Local energies for the four-state quantum Potts model on two triangles that share a side

The bonds ⟨ij⟩ are 1–2, 1–3, 2–3, 2–4, 3–4. Each site has one of four colours. A bond with equal colours has energy J, and each change of one site's colour has amplitude −h. Enclose the lowest eigenvalue E₀ for
  (a) J = 4 on 2–3 and −4 elsewhere; h = 1
  (b) J = −6 on 2–3 and 3 elsewhere; h = 1

Bounds are rounded outwards (lower ones down, upper ones up). Percentages come from the rounded numbers as printed.

(a) No off-diagonal element is positive, so by Perron–Frobenius some ground state is nonnegative and has every symmetry. Up to the site permutations (1 4) and (2 3), and renaming the colours, the amplitudes (with their weights) are ψ₁ on AAAA (4), ψ₂ on AAAB (24), ψ₃ on AABA (24), ψ₄ on AABB (24), ψ₅ on AABC (96), ψ₆ on ABBA (12), ψ₇ on ABBC (24), ψ₈ on ABCA (24), ψ₉ on ABCD (24). The weight w counts the configurations that share an amplitude. H is symmetric for the squared norm Σ wψ², and ⟨H⟩ = Σ wψ(Hψ)/Σ wψ². On the amplitudes, H acts as
  (Hψ)₁ = −12ψ₁ − 6ψ₂ − 6ψ₃
  (Hψ)₂ = −ψ₁ − 6ψ₂ − 2ψ₄ − 4ψ₅ − ψ₆ − 2ψ₇
  (Hψ)₃ = −ψ₁ − 10ψ₃ − 2ψ₄ − 4ψ₅ − ψ₆ − 2ψ₈
  (Hψ)₄ = −2ψ₂ − 2ψ₃ − 8ψ₄ − 8ψ₅
  (Hψ)₅ = −ψ₂ − ψ₃ − 2ψ₄ − 8ψ₅ − ψ₇ − ψ₈ − 2ψ₉
  (Hψ)₆ = −2ψ₂ − 2ψ₃ + 4ψ₆ − 4ψ₇ − 4ψ₈
  (Hψ)₇ = −2ψ₂ − 4ψ₅ − 2ψ₆ + 2ψ₇ − 2ψ₉
  (Hψ)₈ = −2ψ₃ − 4ψ₅ − 2ψ₆ − 2ψ₈ − 2ψ₉
  (Hψ)₉ = −8ψ₅ − 2ψ₇ − 2ψ₈
The row sums are −24, −16, −20, −20, −16, −8, −8, −12, −12, so E₀ ≥ −24 (Gershgorin).

For any positive ψ, the lowest level is a weighted average of the entry-by-entry ratios Hψ/ψ, as the overlap of ψ with that nonnegative ground state shows. So the least ratio is a lower bound (Barta), while ⟨H⟩ is an upper bound. ψ = (5, 2, 3, 3, 2, 1, 1, 2, 2) gives Hψ = (−90, −34, −54, −50, −34, −18, −16, −24, −22), with ratios of about −18, −17, −18, −16.67, −17, −18, −16, −12, −11. The least gives E₀ ≥ −18, and ⟨H⟩ = (−1800 − 1632 − 3888 − 3600 − 6528 − 216 − 384 − 1152 − 1056)/(100 + 96 + 216 + 216 + 384 + 12 + 24 + 96 + 96) = −2532/155 ≤ −16.3354.

ψ = (18, 6, 9, 8, 5, 3, 3, 4, 4) gives Hψ = (−306, −99, −155, −134, −86, −46, −40, −60, −54), with ratios of about −17, −16.5, −17.22, −16.75, −17.2, −15.33, −13.33, −15, −13.5. The least gives E₀ ≥ −155/9 ≥ −17.2223, and ⟨H⟩ = (−22032 − 14256 − 33480 − 25728 − 41280 − 1656 − 2880 − 5760 − 5184)/(1296 + 864 + 1944 + 1536 + 2400 + 108 + 216 + 384 + 384) ≤ −16.6727.

Hence −17.2223 ≤ E₀ ≤ −16.6727, a gap of 12% of the trial energy's depth below the best unsymmetrized configuration (at −12). Numerically (uncertified) E₀ ≈ −16.7474, so the lower bound has 86% of the slack.

(b) Now
  (Hψ)₁ = 6ψ₁ − 6ψ₂ − 6ψ₃
  (Hψ)₂ = −ψ₁ − 2ψ₂ − 2ψ₄ − 4ψ₅ − ψ₆ − 2ψ₇
  (Hψ)₃ = −ψ₁ + 4ψ₃ − 2ψ₄ − 4ψ₅ − ψ₆ − 2ψ₈
  (Hψ)₄ = −2ψ₂ − 2ψ₃ + 6ψ₄ − 8ψ₅
  (Hψ)₅ = −ψ₂ − ψ₃ − 2ψ₄ − ψ₅ − ψ₇ − ψ₈ − 2ψ₉
  (Hψ)₆ = −2ψ₂ − 2ψ₃ − 6ψ₆ − 4ψ₇ − 4ψ₈
  (Hψ)₇ = −2ψ₂ − 4ψ₅ − 2ψ₆ − 8ψ₇ − 2ψ₉
  (Hψ)₈ = −2ψ₃ − 4ψ₅ − 2ψ₆ − 2ψ₈ − 2ψ₉
  (Hψ)₉ = −8ψ₅ − 2ψ₇ − 2ψ₈
The row sums are −6, −12, −6, −6, −9, −18, −18, −12, −12, so E₀ ≥ −18.

ψ = (2, 3, 2, 2, 2, 6, 6, 3, 3) gives Hψ = (−18, −38, −18, −14, −26, −82, −80, −36, −34), with ratios of about −9, −12.67, −9, −7, −13, −13.67, −13.33, −12, −11.33. The least gives E₀ ≥ −41/3 ≥ −13.6667, and ⟨H⟩ = (−144 − 2736 − 864 − 672 − 4992 − 5904 − 11520 − 2592 − 2448)/(16 + 216 + 96 + 96 + 384 + 432 + 864 + 216 + 216) = −3984/317 ≤ −12.5678.

ψ = (4, 8, 4, 4, 5, 17, 17, 7, 7) gives Hψ = (−48, −99, −47, −40, −63, −222, −220, −90, −88), with ratios of about −12, −12.375, −11.75, −10, −12.6, −13.06, −12.94, −12.86, −12.57. The least gives E₀ ≥ −222/17 ≥ −13.0589, and ⟨H⟩ = (−768 − 19008 − 4512 − 3840 − 30240 − 45288 − 89760 − 15120 − 14784)/(64 + 1536 + 384 + 384 + 2400 + 3468 + 6936 + 1176 + 1176) ≤ −12.7436.

Hence −13.0589 ≤ E₀ ≤ −12.7436, a gap of 4.7% of the trial energy's depth below the best unsymmetrized configuration (at −6). Numerically E₀ ≈ −12.7659, so the lower bound has 93% of the slack.